One qubit and two modes with transverse and rotating-wave coupling

With Pauli matrices X, Y, Z and untruncated oscillators a and b, in units of a's quantum,
H = 0.5Z + a†a + 2b†b + 0.4X(a + a†) + [(0.8X − 0.8iY)b† + h.c.].
Bound the ground energy E from below, by sums of squares and by constraints on the ground state's moments.

Bounds are rounded outwards (lower ones down, upper ones up). Gaps and percentages come from the printed numbers, unless stated otherwise.

H is real and commutes with Z(−1)^(a†a + b†b). A Ritz state with up to 8 quanta gives E ≤ −0.78598877, which is S ≈ 0.286 below the uncoupled level at −0.500. Dropping the squares A†A with A = 0.4X + a and 2A†A with A = 0.4X − 0.4iY + b leaves −0.8 − 0.14Z, so E ≥ −0.9400, a gap of 0.54 S.

Any other squares A†A may be dropped too, if what remains acts on the qubit alone. Letting A combine a, a†, b, b† and qubit operators of the same symmetry gives −0.8474, closing 60% of that gap. Further terms in A, the best pair first:
Zb and Zb†: −0.7962, 93% closed (in their place, the pair with Za would reach about −0.8221).
Za and Za†: −0.7874, 99% closed.

Rounded, such a certificate is H = R + Σ Qᵢⱼvᵢ†vⱼ, with Q positive semidefinite and given by its lower triangle:
v = (X, iY, a, a†, b, b†, Za, Za†, Zb, Zb†),
Q = [0.361; −0.217, 0.361; 0.18, 0.004, 0.491; 0.02, 0.004, 0, 0.009; 0.362, −0.354, −0.009, −0.031, 0.973; 0.038, 0.046, 0.031, 0.009, 0, 0.027; 0.004, 0.18, −0.008, 0, −0.009, 0.053, 0.491; 0.004, 0.02, 0, 0.008, −0.053, 0.009, 0, 0.009; −0.354, 0.362, −0.009, −0.053, −0.025, 0, −0.009, −0.031, 0.973; 0.046, 0.038, 0.053, 0.009, 0, 0.025, 0.031, 0.009, 0, 0.027].
Expanding reproduces H's terms with oscillators, for example:
Xa: 0.18 + 0.02 + 0.18 + 0.02 = 0.4
Xb: 0.362 + 0.038 + 0.362 + 0.038 = 0.8
iYb: 0.354 + 0.046 + 0.354 + 0.046 = 0.8
a†a: 0.491 + 0.009 + 0.491 + 0.009 = 1
b†b: 0.973 + 0.027 + 0.973 + 0.027 = 2
iYa: −0.004 + 0.004 − 0.004 + 0.004 = 0
ab: 0.031 − 0.031 + 0.031 − 0.031 = 0
b†a: −0.009 + 0.009 − 0.009 + 0.009 = 0
Za†a: −2·0.008 + 2·0.008 = 0
Zab: 0.053 − 0.053 − 0.053 + 0.053 = 0
What remains is R = −0.794, so E ≥ −0.794. This short version closes 95% of the first gap.

Allowing every A that is linear in the oscillators is the same as minimizing ⟨H⟩ over moments of degree 2 with all ⟨A†A⟩ ≥ 0, and gives −0.7874. An eigenstate also has ⟨[H, O]⟩ = 0, which that optimum violates. Of the most violated cases, these four gain most, with shares from unrounded bounds:
[H, iYa] = −0.4Z + Xa − iYa − 0.8(Za² + Za†a) − 1.6(Zab + Zb†a) has the mean −0.018. Imposed alone, it closes 5.1% of what is left.
[H, Xa] = −0.4 − Xa + iYa + 1.6(Zab − Zb†a) has the mean 0.0088. Imposed alone, it closes 2.6% of what is left.
[H, Xb] = −0.8 − 0.8Z − 2Xb + iYb + 1.6(Zb² − Zb†b) has the mean 0.0095. Imposed alone, it closes under 1% of what is left.
[H, iYb] = −0.8 − 0.8Z + Xb − 2iYb − 0.8(Zab + Za†b) − 1.6(Zb² + Zb†b) has the mean −0.0048. Imposed alone, it closes under 1% of what is left.
A ground state has ⟨O†[H, O]⟩ ≥ 0 as well, since O cannot lower its energy. The cases that limit the fourth moments are
O = a²: ⟨0.8Xa†²a + 2a†²a²⟩ ≤ 0.
O = ab: ⟨0.8Xa†b†a − 0.8iYa†b†a + 0.4Xa†b†b + 3a†b†ab⟩ ≤ 0.
O = b²: ⟨1.6Xb†²b − 1.6iYb†²b + 4b†²b²⟩ ≤ 0.

In the table O runs over the products whose commutator fits the degree, and ⟨Oᵢ†[H, Oⱼ]⟩ is a positive matrix.
constraints | moments | lower bound | gap/S | time
degree 2: squares | 17 | −0.7874 | 0.0049 | 8 ms
and [H, O] | 17 | −0.7871 | 0.0039 | 9 ms
and O†[H, O] | 17 | −0.7871 | 0.0039 | 10 ms
degree 4: squares alone | 75 | −0.7874 | 0.0049 | 30 ms
and O†[H, O] for O = a², ab, b² | 75 | −0.7859988 | 3.5e-5 | 30 ms
and [H, O] | 75 | −0.7859948 | 2.1e-5 | 30 ms
and O†[H, O] | 75 | −0.78598878* | 3.5e-8 | 60 ms
*Proved, but the solver was too inaccurate to tell whether these constraints give more.
Squares of degree 4 alone gain nothing, as their quartic terms cannot cancel. The solver's residuals are bounded with the ground state's ‖aᵏψ‖ ≤ 0.4ᵏ and ‖bᵏψ‖ ≤ 0.8ᵏ, which follow from taking those powers for O. Maximizing ⟨H⟩ under the last row's constraints gives E ≤ −0.78558 with no trial state.

With ⟨H⟩ held below the Ritz bound, the sixth row encloses these moments of the equal mixture of ground states:
moment | first row's optimum (uncertified) | proved
⟨Z⟩ | 0.232 | [0.2277, 0.2279]
⟨Xa⟩ | −0.289 | [−0.2836, −0.2835]
⟨Xb⟩ | −0.464 | [−0.4612, −0.4611]
⟨iYb⟩ | −0.417 | [−0.4158, −0.4157]
⟨a²⟩ | 0.116 | [0.1134, 0.1135]
⟨a†a⟩ | 0.096 | [0.0923, 0.0924]
⟨b†b⟩ | 0.321 | [0.3188, 0.3189]